Three lower bounds compared for a sextic potential on the line

(a) A particle on the line has H = −d²/dx² + V with V = x⁶ + x⁴ + x²/2 (ħ²/2m = 1). E₀ is its lowest energy among odd states. Bound E₀ by a solvable potential, by a factorization and by Temple's inequality.
(b) As in (a), with V = x⁶ + x⁴ + 4x².

Bounds are rounded outwards (lower ones down, upper ones up), and energy variances are rounded up. Gaps, percentages and ratios of misses come from the rounded numbers as printed.

(a) Writing ψ = xf(|x|) makes f a radial function in 3 dimensions, with ∇²f = f″ + 2f′/x and weight x². Below, x stands for |x|.

The harmonic potential V₀ = 4x² has levels eₙ = 2(4n + 3). Since
  V − V₀ + 5/3 = x⁶ + x⁴ − 7x²/2 + 5/3 = (x² − 4/5)²(x² + 13/5) + x²/50 + 1/375 ≥ 0
min–max gives E₀ ≥ 6 − 5/3 = 13/3.

For real W(x), integrating ‖f′ + Wf‖² by parts gives H = A†A + U, with A = d/dx + W and U = V + div W − W², where div W = W′ + 2W/x (it is enough to treat f that vanish near x = 0). As A†A ≥ 0, E₀ ≥ inf U, and a number lies under U if the difference can be written with no negative term. With W = bx³ + ax, U = (1 − b²)x⁶ + (1 − 2ab)x⁴ + (−a² + 5b + 1/2)x² + 3a, and inf U is largest near a = 1.75 and b = 0.638. For W = 5x³/8 + 7x/4,
  div W = 25x²/8 + 21/4 and W² = 25x⁶/64 + 35x⁴/16 + 49x²/16
  U = 39x⁶/64 − 19x⁴/16 + 9x²/16 + 21/4
  U − 167/32 = 39x⁶/64 − 19x⁴/16 + 9x²/16 + 1/32 = (x² − 1)²(39x²/64 + 1/32) + x²/64 ≥ 0
so E₀ ≥ 167/32 > 5.21.

Let E₁ be the next level in this sector. The harmonic potential V₀ = 9x² has levels eₙ = 3(4n + 3). Since
  V − V₀ + 29/4 = x⁶ + x⁴ − 17x²/2 + 29/4 = x²(x² − 3/2)² + 4(x² − 43/32)² + 7/256 ≥ 0
min–max gives E₁ ≥ 21 − 29/4 = 55/4. If E₁ ≥ ρ, then (H − E₀)(H − ρ) ≥ 0, so a state of mean energy η < ρ and variance σ² gives Temple's bounds η − σ²/(ρ − η) ≤ E₀ ≤ η.

For f = φ = e^(−3x²/2), (H − 9)f = (x⁶ + x⁴ − 17x²/2)φ. Averaging over the normalized φ², ⟨xⁿ⁺²⟩/⟨xⁿ⟩ = (n + 3)/6, so ⟨x²⟩ = 1/2, ⟨x⁴⟩ = 5/12, ⟨x⁶⟩ = 35/72, ⟨x⁸⟩ = 35/48, ⟨x¹⁰⟩ = 385/288 and ⟨x¹²⟩ = 5005/1728. Then
  (f, (H − 9)f) = ⟨x⁶ + x⁴ − 17x²/2⟩ = 35/72 + 5/12 − 17/4 = −241/72
  ‖(H − 9)f‖² = ⟨x¹² + 2x¹⁰ − 16x⁸ − 17x⁶ + 289x⁴/4⟩ = 5005/1728 + 385/144 − 35/3 − 595/72 + 1445/48 = 27205/1728
so η = 9 − 241/72 = 407/72 and σ² = 27205/1728 − (241/72)² < 4.54. Thus E₀ ≥ 407/72 − 4.54/(55/4 − 407/72) > 5.09.

So 5.21 ≤ E₀ ≤ 5.66, a gap of 8.4% of the height above the bottom of the well. Numerically (uncertified) E₀ ≈ 5.349. On the same scale the lower bounds 4.33, 5.21 and 5.09 miss it by 19%, 2.6% and 4.8%, and the upper by 5.8%. Here the factorization comes 0.259/0.139 ≈ 1.9 times closer than Temple's inequality.

(b) The harmonic potential V₀ = 25x²/4 has levels eₙ = (5/2)(4n + 3). Since
  V − V₀ + 4/5 = x⁶ + x⁴ − 9x²/4 + 4/5 = x²(x² − 1/2)² + 2(x² − 5/8)² + 3/160 ≥ 0
min–max gives E₀ ≥ 15/2 − 4/5 = 67/10.

With W = bx³ + ax, U = (1 − b²)x⁶ + (1 − 2ab)x⁴ + (−a² + 5b + 4)x² + 3a, and inf U is largest near a = 2.42 and b = 0.485. For W = x³/2 + 29x/12,
  div W = 5x²/2 + 29/4 and W² = x⁶/4 + 29x⁴/12 + 841x²/144
  U = 3x⁶/4 − 17x⁴/12 + 95x²/144 + 29/4
  U − 289/40 = 3x⁶/4 − 17x⁴/12 + 95x²/144 + 1/40 = (3/4)x²(x² − 1)² + (1/12)(x² − 13/24)² + 19/34560 ≥ 0
so E₀ ≥ 289/40 = 7.225.

The harmonic potential V₀ = 9x² has levels eₙ = 3(4n + 3). Since
  V − V₀ + 3 = x⁶ + x⁴ − 5x² + 3 = (x² − 1)²(x² + 3) ≥ 0
min–max gives E₁ ≥ 21 − 3 = 18.

For f = φ = e^(−3x²/2), (H − 9)f = (x⁶ + x⁴ − 5x²)φ. Averaging over the normalized φ², ⟨xⁿ⁺²⟩/⟨xⁿ⟩ = (n + 3)/6, so ⟨x²⟩ = 1/2, ⟨x⁴⟩ = 5/12, ⟨x⁶⟩ = 35/72, ⟨x⁸⟩ = 35/48, ⟨x¹⁰⟩ = 385/288 and ⟨x¹²⟩ = 5005/1728. Then
  (f, (H − 9)f) = ⟨x⁶ + x⁴ − 5x²⟩ = 35/72 + 5/12 − 5/2 = −115/72
  ‖(H − 9)f‖² = ⟨x¹² + 2x¹⁰ − 9x⁸ − 10x⁶ + 25x⁴⟩ = 5005/1728 + 385/144 − 105/16 − 175/36 + 125/12 = 7885/1728
so η = 9 − 115/72 = 533/72 and σ² = 7885/1728 − (115/72)² = 5215/2592. Thus E₀ ≥ 533/72 − (5215/2592)/(18 − 533/72) = 18869/2616 > 7.212.

So 7.225 ≤ E₀ ≤ 7.403, a gap of 2.4% of the height above the bottom of the well. Numerically (uncertified) E₀ ≈ 7.3412. On the same scale the lower bounds 6.700, 7.225 and 7.212 miss it by 8.7%, 1.6% and 1.8%, and the upper by 0.84%. Here the factorization comes 0.1292/0.1162 ≈ 1.1 times closer than Temple's inequality.